Local-energy lower bounds in the S sector of (π⁻, μ⁻, d)

Particle 1 is a pion of mass 1.321, 2 is a muon of mass 1, and 3 is a deuteron of mass 17.75, idealized as nonrelativistic point charges in continuous space. With ħ, e and the muon's mass set to 1,
H = p₁²/2.642 + p₂²/2 + p₃²/35.5 − 1/r₁ − 1/r₂ + 1/r₁₂,
where r₁ and r₂ are measured from particle 3 and p₃ = −p₁ − p₂.
The S sector has L = 0 and even parity. Its continuum starts at E∞ = −0.61474883…, the 1s energy of (π⁻, d), whose reduced mass is about 1.229. Bound the bottom E₁ of its spectrum from below without knowing any higher level, with gaps relative to |E∞|.

Bounds are rounded outwards (lower ones down, upper ones up). Gaps come from the printed numbers, as does the final percentage, which is rounded up.

Barta's inequality. Take φ = exp(−S), which needn't be normalizable. Writing ψ = φf gives ⟨H⟩ = ∫ |φ|² Σᵢ|∇ᵢf|²/(2mᵢ) + ⟨Hφ/φ⟩, so E₁ is at least the infimum of the local energy Hφ/φ = V + Σᵢ(ΔᵢS − |∇ᵢS|²)/(2mᵢ). The poles of the potential V cancel if S's slope in each distance is exactly that pair's reduced mass times its attraction, here 1.2294977 × 1, (71/75) × 1 and −(1321/2321) × 1. That gives S₀ ≈ 1.22950r₁ + 0.946667r₂ − 0.569151r₁₂ and, with θᵢ the angle at particle i,
Hφ/φ ≈ −1.373 + 0.530 cos θ₁ + 0.539 cos θ₂ − 0.066 cos θ₃.
This is least on a straight line, since a stationary triangle would need all three cosines' coefficients to share a strict sign. With particle 1, 2 or 3 in the middle it is −1.430, −1.448 or −0.238, so E₁ ≥ −1.448. Dropping the repulsion and p₃² gives −1.1605, which is better. From above, 126 Hylleraas terms reach only −0.614690, so the bound is E₁ ≤ E∞ ≤ −0.61474.

Cubic corrections. Take S = S₀ + P/(ℓ² + r₁² + r₂²) with ℓ = 3, where the cubic P leaves those slopes unchanged wherever two particles meet. Hφ/φ is concave in P, so the best P solves a convex problem. Its terms were dropped one at a time, always the one least missed on a sample of triangles. The table admits them in the reverse order, and gives the best bound so far:
term added | E₁ ≥ | gap/|E∞|
r₁(r₂² − r₁₂²) | −1.448 | 1.4
r₁₂² | −1.431 | 1.3
r₂(r₁² − r₁₂²) | −1.159 | 0.89
r₁³ | −1.132 | 0.84
r₂³ | −0.935 | 0.52
r₁₂³ | −0.92 | 0.50
[r₁r₂(r₁ + r₂ − r₁₂) + r₁₂(r₁² + r₂²)/2] | −0.835 | 0.36
r₂² | −0.817 | 0.33
r₁² | −0.798 | 0.30
r₁₂(r₁² − r₂²) | −0.798 | 0.30
With all the terms, ℓ = 0.6 gives −0.891, ℓ = 1 gives −0.857 and ℓ = 7 gives −0.905.

Certificates. Clearing denominators turns Hφ/φ − E into a polynomial of degree 11, and its Bernstein coefficients are checked to be nonnegative on boxes of size and shape that cover all triangles, however large. With P's coefficients rounded, which can cost a little,
P = 0.81r₁₂² − 0.26r₁(r₂² − r₁₂²) − 0.3r₂(r₁² − r₁₂²) proves E₁ ≥ −1.162;
P = 1.14r₁₂² − 0.422r₁³ − 0.394r₂³ − 0.122r₁(r₂² − r₁₂²) − 0.15r₂(r₁² − r₁₂²) proves E₁ ≥ −0.936;
P = 0.565r₂² + 0.956r₁₂² − 0.869r₁³ − 0.829r₂³ − 0.388r₁₂³ − 0.562r₁(r₂² − r₁₂²) − 0.599r₂(r₁² − r₁₂²) + 0.729[r₁r₂(r₁ + r₂ − r₁₂) + r₁₂(r₁² + r₂²)/2] proves E₁ ≥ −0.817. On a few triangles, the local energy of S₀ compares as follows with that for the last P, whose three parts use the unrounded slopes:
r₁, r₂, r₁₂ | Hφ/φ for S₀ | S's three slopes | V | terms linear in S | quadratic term | Hφ/φ
1, 2, 1 | −1.43 | 1.13, 0.582, −0.238 | −0.500 | 0.797 | −0.854 | −0.557
1, 2, 2 | −0.79 | 1.14, 0.645, −0.0997 | −1.00 | 1.02 | −0.69 | −0.67
1, 5, 4 | −1.43 | 1.26, 0.111, 0.0969 | −0.95 | 1.06 | −0.59 | −0.48
2, 1, 1 | −1.45 | 0.702, 0.963, −0.244 | −0.500 | 0.901 | −0.885 | −0.484
2, 3, 4 | −0.52 | 1.01, 0.531, 0.0107 | −0.5833 | 0.3651 | −0.5703 | −0.7885
3, 4, 5 | −0.62 | 0.889, 0.440, 0.0675 | −0.38 | 0.18 | −0.48 | −0.68
4, 5, 1 | −1.43 | 0.937, 0.465, −0.337 | 0.55 | −0.26 | −0.68 | −0.39
5, 2, 4 | −1.09 | 0.313, 1.04, 0.0721 | −0.45 | 0.58 | −0.62 | −0.49

What holds the cubic bound down at ℓ = 3. The dual optimum (uncertified) is a distribution over the triangles where Hφ/φ is least. Each row merges nearby triangles and shows the heaviest:
weight | r₁, r₂, r₁₂
54% | 1.95, 2.53, 3.92
17% | 0.758, 0.758, ≈ 0 (flat)
9% | ≈ 0, 1.92, 1.92 (flat)
8% | infinitely large, as 1.00 : ≈ 0 : 1.00 (flat)
6% | infinitely large, as 1.00 : 1.00 : ≈ 0 (flat)
5% | infinitely large, as ≈ 0 : 1.00 : 1.00 (flat)
1% | all others

Higher degrees. Take S = S₀ + P/(ℓ² + r₁² + r₂²)ⁿ, with P of degree 2n + 1 and ℓ from a coarse scan:
n | coefficients | ℓ | E₁ ≥ | gap/|E∞| | seconds
1 | 10 | 3 | −0.798 | 0.30 | 0.6
2 | 40 | 2 | −0.6384 | 0.038 | 6
3 | 98 | 2 | −0.61706 | 0.0038 | 50
So −0.61706 ≤ E₁ ≤ −0.61474. That doesn't decide whether the μ⁻ binds, but any binding is under 0.38% of |E∞|.